Bounds on the pair-binding energy of a square pyramid in the attractive Hubbard model

The five sites have one orbital each, and the eight bonds are 1–2–3–4–5, 1–4, 1–5, 2–5 and 3–5. The Hamiltonian is H = −t Σ hᵢⱼ + U Σ nᵢ↑nᵢ↓, where hᵢⱼ = Σσ (c†ᵢσ cⱼσ + h.c.) hops along a bond. Here t = −1 and U = −8, so energies are in units of |t|.

E(N) is the lowest energy of this finite lattice model with N electrons and any spin. We bound Δ = E(6) + E(4) − 2E(5).

Bounds are rounded outwards (lower ones down, upper ones up). Differences and percentages come from the printed numbers.

The one-electron levels are −2, −1.236, 0 (twice) and 3.236, so five free electrons leave an open shell, with one in the two orbitals at 0.

energy | N = 4 | N = 5 | N = 6 | second difference
free electrons | −6.472 | −6.472 | −6.472 | 0.000
least interaction energy | −16 | −16 | −24 | −8
best determinant found (upper bounds) | −17.244 | −18.941 | −25.686 | −5.048
numerical eigenvector (upper bounds) | −18.024 | −19.573 | −26.376 | −5.254

The numerical eigenvectors have spins 0, 1/2 and 0. To prove Δ < 0, a lower bound on E(5) must exceed the mean of its neighbours' upper bounds, −22.2. For each N we minimize ⟨H⟩ over moments for which ⟨A†B⟩ is a positive semidefinite matrix and ⟨A†(Σnᵢ − N)⟩ = 0, averaging over the eight permutations of the sites that preserve H, and verify the dual solution in interval arithmetic. For N = 5 every multiplet has a member with total Sᶻ = ½, so that is fixed too. Rung 0 draws A and B from 1, cᵢσ, nᵢ, nᵢ↑nᵢ↓, cᵢ↑cᵢ↓ and the spins Sᵢ, and each later rung adds a family, all together with adjoints, spin-rotated images and i ↔ j.

rung | added | most moments | seconds | E(4) ≥ | E(5) ≥ | E(6) ≥ | Δ ≥ | Δ ≤
0 | – | 39 | 0.1 | −22.473 | −22.473 | −30.473 | −13.800 | 0.546
1 | nᵢ↓cᵢ↑ on the 5 sites | 53 | 0.1 | −18.589 | −20.670 | −26.937 | −6.380 | −3.060
2 | c†ⱼ↓cᵢ↑cᵢ↓ on the 8 bonds | 112 | 0.2 | −18.435 | −20.474 | −26.858 | −6.147 | −3.452
3 | nᵢcⱼ↑ on the 8 bonds | 174 | 0.3 | −18.105 | −20.067 | −26.411 | −5.370 | −4.266
4 | c†c and cc on all 10 pairs (the D, Q and G conditions) | 212 | 0.5 | −18.066 | −19.924 | −26.395 | −5.315 | −4.552
5 | c†ₖ↓cᵢ↑cᵢ↓ on the 2 pairs i, k two bonds apart | 220 | 0.4 | −18.055 | −19.840 | −26.389 | −5.298 | −4.720
6 | nᵢcₖ↑ on the 2 pairs i, k two bonds apart | 222 | 0.4 | −18.041 | −19.806 | −26.385 | −5.280 | −4.788
7 | Sᶻᵢcⱼ↑ + S⁻ᵢcⱼ↓ on the 8 bonds | 308 | 0.6 | −18.030 | −19.759 | −26.380 | −5.264 | −4.882
8 | the spin-½ parts of c†cc, one factor per site, on the 10 connected triples | 408 | 3.2 | −18.025 | −19.618 | −26.377 | −5.256 | −5.164

Rung 1 is the first to prove Δ < 0, so no chemical potential makes N = 5 the ground state. Moving one electron between two separate copies that hold 5 each lowers their total energy by 5.164 to 5.256. Rung 8 shows that the determinants' −5.048 is too high. The last brackets on the three energies are 0.001, 0.045 and 0.001 wide, which makes that on Δ 0.092 wide, or 1.8% of the trial states' |Δ|.

Rung 8 gives these bounds when it is told less about the sector. With only the mean number fixed, it admits an equal mixture of 4 and 6 electrons, so no list of operators could prove Δ < 0.

rung 8 with | E(4) ≥ | E(5) ≥ | E(6) ≥ | Δ ≥ | Δ ≤
no condition on Sᶻ | −18.025 | −22.187 | −26.377 | −5.256 | −0.026
only ⟨Σnᵢ⟩ = N | −18.026 | −22.238 | −26.377 | −5.257 | 0.076

These are some of the last rung's uncertified moments, with the symmetry-averaged trial states' in brackets.

moment | N = 4 | N = 5 | N = 6
⟨n₁⟩ | 0.650 (0.650) | 0.868 (0.845) | 1.136 (1.136)
⟨n₅⟩ | 1.398 (1.398) | 1.529 (1.620) | 1.458 (1.458)
Σ⟨nᵢ↑nᵢ↓⟩ | 1.794 (1.794) | 1.885 (1.871) | 2.763 (2.763)

Around other electron numbers, rung 8 gives:

N | E(N) ≥ | E(N) ≤ | Δ ≥ | trial Δ | Δ ≤
2 | −9.169 | −9.168 | – | – | –
3 | −11.163 | −11.162 | −4.870 | −4.868 | −4.866
4 | −18.025 | −18.024 | 5.267 | 5.313 | 5.315
5 | −19.618 | −19.573 | −5.256 | −5.254 | −5.164
6 | −26.377 | −26.376 | 5.284 | 5.330 | 5.332
7 | −27.850 | −27.849 | −4.815 | −4.813 | −4.811
8 | −34.136 | −34.135 | – | – | –